Ground-state bootstrap of an anharmonic well in a magnetic field

A spinless particle of unit mass and charge moves in ℝ³, with ħ = 1, in a uniform field B = 0.5 along z. H = ½(p − A)² + V, with A = ½B(−y, x, 0) and
  V = 0.25(x² − 2)² + 0.5(y − x²/4)² + 2z² + x²z².
Bound the ground energy E₀ on both sides.

Bounds, including those on trial energies, are rounded outwards (lower ones down, upper ones up). Widths, growth factors and percentages come from the printed numbers, and keep two significant digits.

Expanded,
  H = 0.5p_x² + 0.5p_y² + 0.5p_z² − 0.25xp_y + 0.25yp_x + 0.28125x⁴ + x²z² − 0.25x²y − 0.96875x² + 0.53125y² + 2z² + 1.
Means are averaged over the symmetries z → −z; x → −x with complex conjugation. The equations of motion are
  i[H, x] = p_x + 0.25y
  i[H, y] = p_y − 0.25x
  i[H, z] = p_z
  i[H, p_x] = 0.25p_y − 1.125x³ − 2xz² + 0.5xy + 1.9375x
  i[H, p_y] = −0.25p_x + 0.25x² − 1.0625y
  i[H, p_z] = −2x²z − 4z
and stationarity gives
  O = x: ⟨p_x⟩ + 0.25⟨y⟩ = 0
  O = p_y: (−4⟨p_x⟩ + 4⟨x²⟩ − 17⟨y⟩)/16 = 0
  O = xy: ⟨xp_y⟩ + ⟨yp_x⟩ − 0.25⟨x²⟩ + 0.25⟨y²⟩ = 0
  O = xp_x: (16⟨p_x²⟩ + 4⟨xp_y⟩ + 4⟨yp_x⟩ − 18⟨x⁴⟩ − 32⟨x²z²⟩ + 8⟨x²y⟩ + 31⟨x²⟩)/16 = 0
  O = yp_y: (16⟨p_y²⟩ − 4⟨xp_y⟩ − 4⟨yp_x⟩ + 4⟨x²y⟩ − 17⟨y²⟩)/16 = 0
No operator lowers the ground energy, so ⟨O†[H, O]⟩ ≥ 0:
  O = x − iy: −⟨xp_y⟩ + ⟨yp_x⟩ + 0.25⟨x²⟩ + 0.25⟨y²⟩ + 1 ≥ 0
  O = p_x + ip_y: (−4⟨p_x²⟩ − 4⟨p_y²⟩ + 18⟨x³p_y⟩ + 32⟨xz²p_y⟩ + 4⟨x²p_x⟩ − 8⟨xyp_y⟩ − 31⟨xp_y⟩ − 17⟨yp_x⟩ + 27⟨x²⟩ + 16⟨z²⟩ − 4⟨y⟩ − 7)/16 ≥ 0
  O = p_x − ip_y: (4⟨p_x²⟩ + 4⟨p_y²⟩ − 18⟨x³p_y⟩ − 32⟨xz²p_y⟩ − 4⟨x²p_x⟩ + 8⟨xyp_y⟩ + 31⟨xp_y⟩ + 17⟨yp_x⟩ + 27⟨x²⟩ + 16⟨z²⟩ − 4⟨y⟩ − 7)/16 ≥ 0
  O = p_x − ix: (−32⟨p_x²⟩ + 8⟨xp_y⟩ − 8⟨yp_x⟩ − 36⟨x⁴⟩ − 64⟨x²z²⟩ + 16⟨x²y⟩ + 116⟨x²⟩ + 32⟨z²⟩ − 8⟨y⟩ − 15)/32 ≥ 0
  O = p_z − iz: −⟨p_z²⟩ − 2⟨x²z²⟩ + ⟨x²⟩ − 4⟨z²⟩ + 2.5 ≥ 0
Products of x and p are Weyl-ordered.

The lowest Landau level and V ≥ 0 give E₀ ≥ 0.25. With mixed moments, H equals 1.5 + x²z² + Σ v†Gv, where the positive pivots of G's Gaussian elimination show that it is a sum of squares:
  v = (ip_y, p_x, y, x², ix, 1), G = [0.5, 0.187, 0.504, −0.114, −0.125, 0; 0.187, 0.5, 0.125, 0, −0.151, 0; 0.504, 0.125, 0.53125, −0.125, −0.111, 0; −0.114, 0, −0.125, 0.28125, 0.0182, −0.514; −0.125, −0.151, −0.111, 0.0182, 0.05925, 0; 0, 0, 0, −0.514, 0, 1.148], pivots ≈ 0.50, 0.43, 0.014, 0.25, 0.0027, 0.091
    v†Gv = 0.5p_x² + 0.5p_y² − 0.25xp_y + 0.25yp_x + 0.28125x⁴ − 0.25x²y − 0.96875x² + 0.53125y² + 0.493
  v = (ip_z, z), G = [0.5, 0.993; 0.993, 2], pivots ≈ 0.50, 0.028
    v†Gv = 0.5p_z² + 2z² − 0.993
So E₀ ≥ 1.5.

By themselves, squares O†O with O above weight 2 add nothing, since their leading terms can't cancel. They count in the rows that impose both ⟨O†O⟩ ≥ 0 and ⟨O†[H, O]⟩ ≥ 0. The weights are 1 for x and z and 2 for y and each momentum. The table has the least and greatest ⟨H⟩ that the constraints allow, for all O up to a weight, from exactly checked semidefinite duals. The width between them is relative to E₀ − min V ≈ 2.48.

constraints | free moments | lower | upper | width | seconds
squares only | 18 | 1.61 | none | — | 0.04
both, weight 2 | 10 | 1.61 | 2.81 | 0.48 | 0.1
both, weight 3 | 30 | 2.459 | 2.64 | 0.073 | 0.2
both, weight 4 | 65 | 2.48247 | 2.48328 | 3.3×10⁻⁴ | 2
both, weight 5 | 139 | 2.4825922 | 2.4826006 | 3.4×10⁻⁶ | 20
both, weight 6 | 239 | 2.48259476 | 2.48259477 | 4.0×10⁻⁹ | 180

A trial state with 24 oscillator states a mode gives E₀ ≤ 2.48259478. With constraints left out at weight 4, each bound's distance from the opposite end of the best interval, [2.48259476, 2.48259477], grows by the factor in brackets:

restriction | lower | upper
momenta appear in no product | 2.449 (×270) | 2.70 (×320)
no product of two momenta | 2.4799 (×22) | 2.532 (×72)
no O above weight 2 mixes variables | 2.411 (×570) | 2.68 (×290)
⟨O†[H, O]⟩ ≥ 0 only to weight 3, stationarity kept | 2.467 (×120) | 2.64 (×230)
⟨O†O⟩ only to weight 3 | 2.4786 (×32) | 2.523 (×59)

With ⟨H⟩ at most the trial state's energy, the constraints bound other means, beside uncertified values.

mean of | certified at weight 4 | an optimum with squares only
L = xp_y − yp_x | [0.05951, 0.06023] | 0.32
x² + y² | [1.4331, 1.4357] | 2.78
y | [0.22308, 0.22364] | 0.51
x² − y² | [0.3514, 0.3535] | 1.33
(x² + y²)² | [3.6964, 3.7049] | not fixed

The trial states (x + iy)ᵐ exp(−(x² + y²)/4v − z²/0.88) have energies
  m = 0: 0.25/v + 2209/1100 − 0.2175v + 0.84375v² ≤ 2.597 at v = 0.58
  m = 1: 0.5/v + 967/550 − 0.435v + 2.53125v² ≤ 3.174 at v = 0.49
At B = 0, weight 4 and a trial state put the ground energy in [2.444441, 2.444534], so the diamagnetic shift is in [0.0380607, 0.0381538]. Keeping the zero-field state adds B²⟨x² + y²⟩/8 ≈ 0.04597, which is 20% above the shift's upper bound. In other fields, at weight 4:

B | E₀ | ⟨xp_y − yp_x⟩
0.25 | [2.45409, 2.45467] | [0.0288, 0.0293]
0.75 | [2.5280, 2.5296] | [0.0941, 0.0981]
1 | [2.5885, 2.5918] | [0.134, 0.147]